A quantum dot of 22 unit cubes in three layers

Layer 1:
· A B C
D E · ·
F G · ·

Layer 2:
· H I J
K L M N
O P Q ·

Layer 3:
· · R ·
S T U ·
· · V ·

Layers are stacked along z, with x to the right and y up the page. Bound the lowest eigenvalue λ of the continuum −∇² in the union of A to V, with ψ = 0 on its surface. How is the kinetic energy shared between the directions?

Bounds, including the ranges in percent, are rounded outwards (lower ones down, upper ones up). Gaps and those ranges come from the printed bounds.

Enlarging the dot lowers λ, so the enclosing 4×3×3 box gives λ ≥ π²(1/16 + 1/9 + 1/9) ≥ 2.810. The ball of the same volume 22, with a radius just under 1.7383, lies lower too (Faber–Krahn), so λ ≥ π²/1.7383² ≥ 3.266. Along a wall-to-wall chord of length ℓ, the kinetic energy is at least π²/ℓ² per unit probability. Summed over the axis-parallel chords through a point, 1/ℓ² is 1/16 + 1/9 + 1/9 = 41/144 in L; 1/9 + 1/9 + 1/9 = 1/3 in I; 1/16 + 1/9 + 1/4 = 61/144 in K and M; 1/9 + 1/9 + 1/4 = 17/36 in A, E, H, P, Q and U; 1/9 + 1/4 + 1/4 = 11/18 in D, G, J and O; 1/4 + 1/4 + 1/4 = 3/4 in F; and no less in B, C, N, R, S, T and V. So λ ≥ 41π²/144 ≥ 2.810.

A plane section, which costs at least its own lowest level (certified separately), can replace two of the chords. Each cube then pays for its section and for the chord normal to it.

normal | sections and their lower bounds | a cheapest cube | λ ≥
x | AEGHLPT 3.26; BIMQRUV 3.47; DFKOS 4.69; CJN 9.58 | L: 3.26 + π²/16 | 3.87
y | DEKLMNSTU 2.69; ABCHIJR 3.26; FGOPQV 4.66 | E: 2.69 + π²/9 | 3.78
z | HIJKLMNOPQ 2.31; ABCDEFG 4.66; RSTUV 8.00 | I: 2.31 + π²/9 | 3.40

The inscribed 2×2×2 box DEFGKLOP gives λ ≤ 3π²/4 ≤ 7.403. A better trial state mixes the normalized ground states of four boxes, each extended by zero: u₁ on DEFGKLOP (2×2×2, level 7.403), u₂ on AEGHLP (1×3×2, level 13.44), u₃ on HILMPQ (2×3×1, level 13.44) and u₄ on KLMSTU (3×1×2, level 13.44). Where they overlap, (∫uᵢuⱼ, ∫∇uᵢ·∇uⱼ) is (0.486, 2.94) for u₁u₂; (0.154, 0.170) for u₁u₃ and u₁u₄; (0.360, 2.18) for u₂u₃; (0.163, −0.0447) for u₂u₄; (0.348, 1.63) for u₃u₄. These are rounded to the safe side, and ψ = 10u₁ + u₂ + 2u₃ + 2u₄ has ∫ψ² ≥ 135.916 and ∫|∇ψ|² ≤ 955.2412, so λ ≤ 7.029.

Hersch's method gives each shared face its own number p, and adds p∫ψ² over that face to the energy on one side and −p∫ψ² on the other, which changes nothing in total. Each cube then separates into intervals with these Robin coefficients at their ends (∞ at walls), and λ is at least the lowest cube's level. The table gives each interval's two coefficients and its ground state, with rounded constants and coordinates measured within the cube, and adds up the exact levels, each rounded down.

cube | x ends: ground state | y | z | level ≥
A | (∞, 1.5): sin(2.17x) | (−0.8, ∞): sin(0.759(1−y)) | (∞, −0.9): sin(0.542z) | 4.72 + 0.57 + 0.29 = 5.58
B | (−1.5, 0.8): cosh(1.54(1−x) + 0.57) | (∞, ∞): sin(πy) | (∞, −1.6): sinh(1.43z) | −2.39 + 9.86 − 2.04 = 5.43
C | (−0.8, ∞): sin(0.759(1−x)) | (∞, ∞): sin(πy) | (∞, −2.3): sinh(2.25z) | 0.57 + 9.86 − 5.06 = 5.37
D | (∞, −0.9): sin(0.542x) | (0.3, ∞): sin(1.74(1−y)) | (∞, −0.2): sin(1.43z) | 0.29 + 3.03 + 2.05 = 5.37
E | (0.9, ∞): sin(1.99(1−x)) | (0.2, 0.8): cos(0.926y − 0.21) | (∞, −0.8): sin(0.759z) | 3.97 + 0.85 + 0.57 = 5.39
F | (∞, −0.3): sin(1.35x) | (∞, −0.3): sin(1.35y) | (∞, −0.3): sin(1.35z) | 1.82 + 1.82 + 1.82 = 5.46
G | (0.3, ∞): sin(1.74(1−x)) | (∞, −0.2): sin(1.43y) | (∞, −0.9): sin(0.542z) | 3.03 + 2.05 + 0.29 = 5.37
H | (∞, 0.2): sin(1.69x) | (−1.4, ∞): sinh(1.14(1−y)) | (0.9, ∞): sin(1.99(1−z)) | 2.85 − 1.31 + 3.97 = 5.51
I | (−0.2, 1.8): sin(0.890(1−x) + 0.46) | (−0.2, ∞): sin(1.43(1−y)) | (1.6, 1.8): cos(1.62z − 0.78) | 0.79 + 2.05 + 2.61 = 5.45
J | (−1.8, ∞): sinh(1.68(1−x)) | (0.2, ∞): sin(1.69(1−y)) | (2.3, ∞): sin(2.35(1−z)) | −2.82 + 2.85 + 5.50 = 5.53
K | (∞, −0.9): sin(0.542x) | (0.7, ∞): sin(1.92(1−y)) | (0.2, 2.3): sin(1.24(1−z) + 0.49) | 0.29 + 3.68 + 1.53 = 5.50
L | (0.9, 0.7): cos(1.18x − 0.65) | (0.9, 1.4): cos(1.37y − 0.58) | (0.8, 2): cos(1.45z − 0.50) | 1.40 + 1.88 + 2.09 = 5.37
M | (−0.7, 2.5): sin(0.177(1−x) + 0.071) | (0.9, 0.2): cos(0.959y − 0.75) | (∞, 1.3): sin(2.12z) | 0.03 + 0.91 + 4.49 = 5.43
N | (−2.5, ∞): sinh(2.46(1−x)) | (∞, −0.2): sin(1.43y) | (∞, ∞): sin(πz) | −6.08 + 2.05 + 9.86 = 5.83
O | (∞, −0.4): sin(1.26x) | (∞, −0.7): sin(0.921y) | (0.3, ∞): sin(1.74(1−z)) | 1.59 + 0.84 + 3.03 = 5.46
P | (0.4, 0.9): cos(1.06x − 0.36) | (∞, −0.9): sin(0.542y) | (0.9, ∞): sin(1.99(1−z)) | 1.12 + 0.29 + 3.97 = 5.38
Q | (−0.9, ∞): sin(0.542(1−x)) | (∞, −0.9): sin(0.542y) | (∞, 1.6): sin(2.20z) | 0.29 + 0.29 + 4.83 = 5.41
R | (∞, ∞): sin(πx) | (−1.5, ∞): sinh(1.29(1−y)) | (−1.8, ∞): sinh(1.68(1−z)) | 9.86 − 1.66 − 2.82 = 5.38
S | (∞, −0.7): sin(0.921x) | (∞, ∞): sin(πy) | (−2.3, ∞): sinh(2.25(1−z)) | 0.84 + 9.86 − 5.06 = 5.64
T | (0.7, −0.8): cosh(0.826x + 1.2) | (∞, ∞): sin(πy) | (−2, ∞): sinh(1.92(1−z)) | −0.69 + 9.86 − 3.67 = 5.50
U | (0.8, ∞): sin(1.96(1−x)) | (1.7, 1.5): cos(1.58y − 0.82) | (−1.3, ∞): sinh(0.978(1−z)) | 3.83 + 2.49 − 0.96 = 5.36
V | (∞, ∞): sin(πx) | (∞, −1.7): sinh(1.55y) | (−1.6, ∞): sinh(1.43(1−z)) | 9.86 − 2.42 − 2.04 = 5.40

Hence λ ≥ 5.36, set by U, which beats the planes' 3.87. Subdividing tightens this. Each row below uses the optimal p on its grid for the lower bound, and Rayleigh–Ritz with piecewise triquadratic functions for the upper one. Graded parts grow as 1:3:5 from both ends.

parts per side | numbers p | functions | lower | upper | gap/upper | time
1 | 36 | 75 | 5.43 | 6.45 | 16% | 20 ms
2 equal | 408 | 967 | 5.77 | 6.34 | 9.0% | 80 ms
4 equal | 3744 | 9423 | 6.02 | 6.29 | 4.3% | 1.4 s
4 graded | 3744 | 9423 | 6.08 | 6.27 | 3.0% | 1.6 s
6 graded | 13176 | 33815 | 6.165 | 6.259 | 1.5% | 18 s

Let T be the ground state's kinetic energy along one axis. Multiplying that term by t is the same as dividing lengths along the axis by √t, and the new level is at most 6.259 + (t − 1)T.

axis | t | lower | upper | hence
x | 0.64 | 5.38 | 5.54 | T ≤ 2.45
x | 1.44 | 6.83 | 7.06 | T ≥ 1.29
y | 0.64 | 5.29 | 5.46 | T ≤ 2.70
y | 1.44 | 6.91 | 7.13 | T ≥ 1.47
z | 0.64 | 5.20 | 5.37 | T ≤ 2.95
z | 1.44 | 7.01 | 7.22 | T ≥ 1.70

With 6.165 ≤ λ ≤ 6.259, T is 20% to 40% of λ along x (the best trial state has 30.3%), 23% to 44% of λ along y (the best trial state has 33.1%) and 27% to 48% of λ along z (the best trial state has 36.6%).